Two atoms in a one-dimensional trap with a point barrier

Atoms A and B of masses 1 and 1 move on a continuous line, each in a harmonic trap with ħ = ω = 1, at whose centre sits a fixed point barrier C. Pairs repel by gδ(x − x′), with g(AB) = 3, g(AC) = 3 and g(BC) = 0.5. E is the third level of even parity.

Bounds are rounded outwards (lower ones down, upper ones up); a tiny safety margin can shift even round values. Gaps come from the printed numbers.

In mass-scaled coordinates this is a plane oscillator, where a pair of reduced mass μ makes a δ line of strength γ = g√μ: 3√(1/2) = 2.1213 for AB, 3√1 = 3.0000 for AC and 0.5√1 = 0.50000 for BC. Each ordering fills a wedge of angle φ, with cos²φ = (1/2) × 1/1² = 1/2 (45.00°) for BAC, cos²φ = (1/2) × 1/1² = 1/2 (45.00°) for ABC and φ = 90° for ACB. Free levels are 1, 3, 3, 3, 5, 5, 5, 5, …, and hard cores on all three pairs give 1 + 180°/45.00° in ABC, so 3 ≤ E ≤ 5.

In the free states with (2, 0), (1, 1) and (0, 2) quanta along and across AB, √π V = 2.1213 × [[1, 0, 0], [0, 0, 0], [0, 0, 1/2]] + 3.0000 × [[3/8, 0.1768, 3/8], [0.1768, 3/4, 0.1768], [3/8, 0.1768, 3/8]] + 0.50000 × [[3/8, −0.1768, 3/8], [−0.1768, 3/4, −0.1768], [3/8, −0.1768, 3/8]] ≈ [[3.434, 0.442, 1.313], [0.442, 2.625, 0.442], [1.313, 0.442, 2.373]], with eigenvalues 1.473, 2.440 and 4.519, so first order estimates 3 + 2.440/√π = 4.377.

Weinstein weakens each line by letting it act on only n Hermite modes. With G their free resolvent, each negative eigenvalue of 1/γ + G(ε) is a level lifted above ε. Take ε = 3.24 and the mode exp(−x²/2), which leaves 2.74 for the motion across. On one line G = Γ(−1.12)/2Γ(−0.62) = −1.070590. Between lines √π G = Σⱼ C(2j, j) 4⁻ʲ cos²ʲφ/(2j + 1 − ε):
AB and AC: −1/2.24 − (1/4)/0.24 + (3/32)/1.76 + (5/128)/3.76 + (35/2048)/5.76 + …, so the whole series gives G = −0.801084
AB and BC: −1/2.24 − (1/4)/0.24 + (3/32)/1.76 + (5/128)/3.76 + (35/2048)/5.76 + …, so G = −0.801084
AC and BC: −1/2.24, so G = −0.251870.
On AB, AC and BC, 1/γ + G = [[0.471405 − 1.070590, −0.801084, −0.801084], [−0.801084, 0.333333 − 1.070590, −0.251870], [−0.801084, −0.251870, 2.000000 − 1.070590]], with eigenvalues −1.68, −0.00093 and 1.28. Of four free levels under 3.24, two can stay, so E ≥ 3.24. At 3.29, [[−0.386, −0.693, −0.693], [−0.693, −0.524, −0.246], [−0.693, −0.246, 1.142]] lifts one of four, too few.

Rayleigh–Ritz with polynomials in each wedge's polar coordinates gives upper bounds. Gaps are relative to the shift from 3, about 0.950.
n | trial functions | lower | upper | gap | time
1 | hard cores | 3.24 | 5.00 | 185% | 0.12 s
2 | 19 | 3.930 | 4.015 | 8.9% | 0.14 s
4 | 61 | 3.9485 | 3.9500 | 0.16% | 0.16 s
8 | 127 | 3.94958 | 3.94993 | 0.037% | 0.28 s
16 | 271 | 3.94982 | 3.94993 | 0.012% | 0.58 s
32 | 433 | 3.949889 | 3.949924 | 0.0037% | 1.5 s
So 3.949889 ≤ E ≤ 3.949924. Eight modes give 3.791 without AB (whose trial ⟨V⟩ is 0.189), 3.528 without AC (whose trial ⟨V⟩ is 0.345) and 3.844 without BC (whose trial ⟨V⟩ is 0.074).

The same methods enclose the other low levels of this symmetry.
level | free | bounds (lower at n = 8) | all cores hard
lowest | 1 | [2.25673, 2.25765] | 1 + 180°/90.00° ≈ 3.000 in ACB
second | 3 | [3.550069, 3.550123] | 1 + 180°/45.00° ≈ 5.000 in BAC
fourth | 3 | [4.1813, 4.1834] | 3 + 180°/90.00° ≈ 5.000 in ACB
fifth | 5 | [5.000000, 5.000001] | 1 + 360°/90.00° ≈ 5.000 in ACB
sixth | 5 | [5.49827, 5.49843] | 3 + 180°/45.00° ≈ 7.000 in BAC

Scaling all couplings:
g(AB), g(AC), g(BC) | lower at n = 16 | upper
0.3, 0.3, 0.05 | 3.1306586 | 3.1306594
1.5, 1.5, 0.25 | 3.565570 | 3.565614
6, 6, 1 | 4.35356 | 4.35370
30, 30, 5 | 4.85134 | 4.85173